Stability against breakup of α α π⁻ π⁻ μ⁻

Five point charges move in continuous three-dimensional space, with H = Σ pᵢ²/2mᵢ + Σᵢ<ⱼ qᵢqⱼ/rᵢⱼ and ħ = 1. Particles 1 to 5 are α, α, π⁻, π⁻, μ⁻, with charges +2, +2, −1, −1, −1 and masses 35.28, 35.28, 1.321, 1.321, 1 in muon masses, so that energies are in muonic hartree. Only Coulomb forces act, and nothing decays. E is the bottom of the spectrum, at zero total momentum, with identical particles symmetric in space. Labels such as 13 name groups of particles. Is there a bound state, and by how much?

All bounds are rounded outwards (lower ones down, upper ones up), with T and the required −V rounded up. Percentages come from the printed numbers and, except the first trial function's, are rounded down.

By the HVZ theorem the continuum starts at the lowest breakup into two fragments. A trial energy proves binding only against lower bounds on those. A fragment with no attraction counts as 0, and a pair with attraction −g/r and ν = 1/mᵢ + 1/mⱼ has −g²/(2ν). Triples are bounded below by a verified local energy (Barta) or by their pairs, and quadruples by a splitting into triples. Upper bounds come from Gaussians or from their own breakups. Rounded outwards:
13 (α π⁻), 14, 23, 24: g = 2, ν = 1/35.28 + 1/1.321, energy [−2.5467, −2.5466]
15 (α μ⁻), 25: g = 2, ν = 1/35.28 + 1, energy [−1.9449, −1.9448]
123 (α α π⁻), 124: [−2.5508, −2.5466], not shown to be below its pair 13
125 (α α μ⁻): [−1.9476, −1.9448], not shown to be below its pair 15
134 (α π⁻ π⁻), 234: [−3.7003, −3.6908], at least 44% below its pair 13
135 (α π⁻ μ⁻), 145, 235, 245: [−3.2975, −3.2916], at least 29% below its pair 13
1234 (α α π⁻ π⁻): [−5.4232, −5.0932]
1235 (α α π⁻ μ⁻), 1245: [−4.7951, −4.4915]
1345 (α π⁻ π⁻ μ⁻), 2345: [−3.8124, −3.6919]

The breakups, up to symmetry, are:
fragments | their charges | energy
135 + 24 | 0, +1 | [−5.8442, −5.8382]
134 + 25 | 0, +1 | [−5.6452, −5.6356]
1234 + 5 | +2, −1 | [−5.4232, −5.0932]
1235 + 4 | +2, −1 | [−4.7951, −4.4915]
1345 + 2 | −1, +2 | [−3.8124, −3.6919]
123 + 45 | +3, −2 | [−2.5508, −2.5466]
125 + 34 | +3, −2 | [−1.9476, −1.9448]
345 + 12 | −3, +4 | 0
The lowest is 135 + 24.

A first trial function is exp(−Σ aᵢⱼrᵢⱼ²), with a₁₃ = a₁₄ = a₂₃ = a₂₄ = 0.56, a₁₅ = a₂₅ = 0.38 and the rest zero. Its kinetic energy is (3/2)Σaν ≈ (3/2)(4 × 0.56 × 0.7853 + 2 × 0.38 × 1.028) ≈ 3.81. Each ⟨1/r⟩ is √(8/(πΩ)), where Ω is the pair's resistance in a network of conductances aᵢⱼ: Ω₁₂ = 1.333, Ω₁₃ = Ω₁₄ = Ω₂₃ = Ω₂₄ = 1.226, Ω₁₅ = Ω₂₅ = 1.649, Ω₃₄ = 1.786, Ω₃₅ = Ω₄₅ = 2.209. The potential energy is 4 × 1.382 − 8 × 1.441 − 4 × 1.243 + 1.194 + 2 × 1.074 ≈ −7.63. The total, about −3.82, is 35% short of −5.8442.

Sums of such Gaussians, symmetrized and with every aᵢⱼ locally optimized as a random search adds terms, under a growing cap on their widths, give in ball arithmetic the upper bounds U. Margins are relative, and rounded down.
Gaussians | U | margin below −5.8442 | below −5.8382 (no proof) | seconds
1 | −5.04 | −13.8% | −13.7% | 0.06
4 | −6.02 | 3.00% | 3.11% | 0.9
12 | −6.29 | 7.62% | 7.73% | 2.7
35 | −6.4005 | 9.51% | 9.63% | 5.7
100 | −6.4261 | 9.95% | 10.0% | 14
300 | −6.4303 | 10.0% | 10.1% | 62

U first passes −5.8442 with four Gaussians. The system is bound, by at least 0.586. A separate splitting of H into triples gives E ≥ −9.010, so the binding energy is at most 3.18.

In the last trial state (⟨1/r⟩ is rounded so as to raise the energy, and ⟨r⟩ is uncertified):
pairs | qᵢqⱼ | ⟨1/r⟩ | ⟨r⟩ | ⟨r⟩ of the pair alone
12 | +4 | 1.0987 | 0.976 | –
13, 14, 23, 24 | −2 | 1.8336 | 0.821 | 0.589
15, 25 | −2 | 1.5158 | 0.961 | 0.771
34 | +1 | 1.2262 | 1.07 | –
35, 45 | +1 | 1.1254 | 1.16 | –
Its potential energy is thus V ≤ −12.860, and its kinetic energy is found to be T ≤ 5.4871/m₁ + 5.4871/m₂ + 2.8956/m₃ + 2.8956/m₄ + 1.7358/m₅. For other masses the same state, best dilated, gives E ≤ −V²/(4T). That proves binding if it's below each breakup whose fragments don't have opposite charges, since a 1/r tail binds any that do. For a fragment of three or more, lighter particles keep the lower bound, and ones f times as heavy at worst multiply it by f. For example:
change | T | E ≤ | those breakups ≥ | verdict
m₁ × 0.8 | 6.4697 | −6.390 | −5.845 (135 + 24) | bound
m₁ × 1.25 | 6.3998 | −6.460 | −6.669 (135 + 24) | undecided
m₃ × 0.8 | 6.9789 | −5.924 | −5.845 (135 + 24) | bound
m₃ × 1.25 | 5.9925 | −6.899 | −6.669 (135 + 24) | bound
m₅ × 0.8 | 6.8648 | −6.022 | −5.845 (13 + 245) | bound
m₅ × 1.25 | 6.0837 | −6.796 | −6.669 (13 + 245) | bound
m₁ and m₂ × 0.8 | 6.5086 | −6.352 | −5.822 (13 + 245) | bound
m₁ and m₂ × 1.25 | 6.3686 | −6.491 | −6.688 (13 + 245) | undecided
m₃ and m₄ × 0.8 | 7.5268 | −5.493 | −5.646 (134 + 25) | undecided
m₃ and m₄ × 1.25 | 5.5541 | −7.444 | −7.277 (13 + 245) | bound
At the original masses it's enough that −V ≥ 12.262 > √(4 × 6.4309 × 5.8442). The repulsions add up to at most 7.872 and can only raise thresholds, so they could all be 7.5% stronger.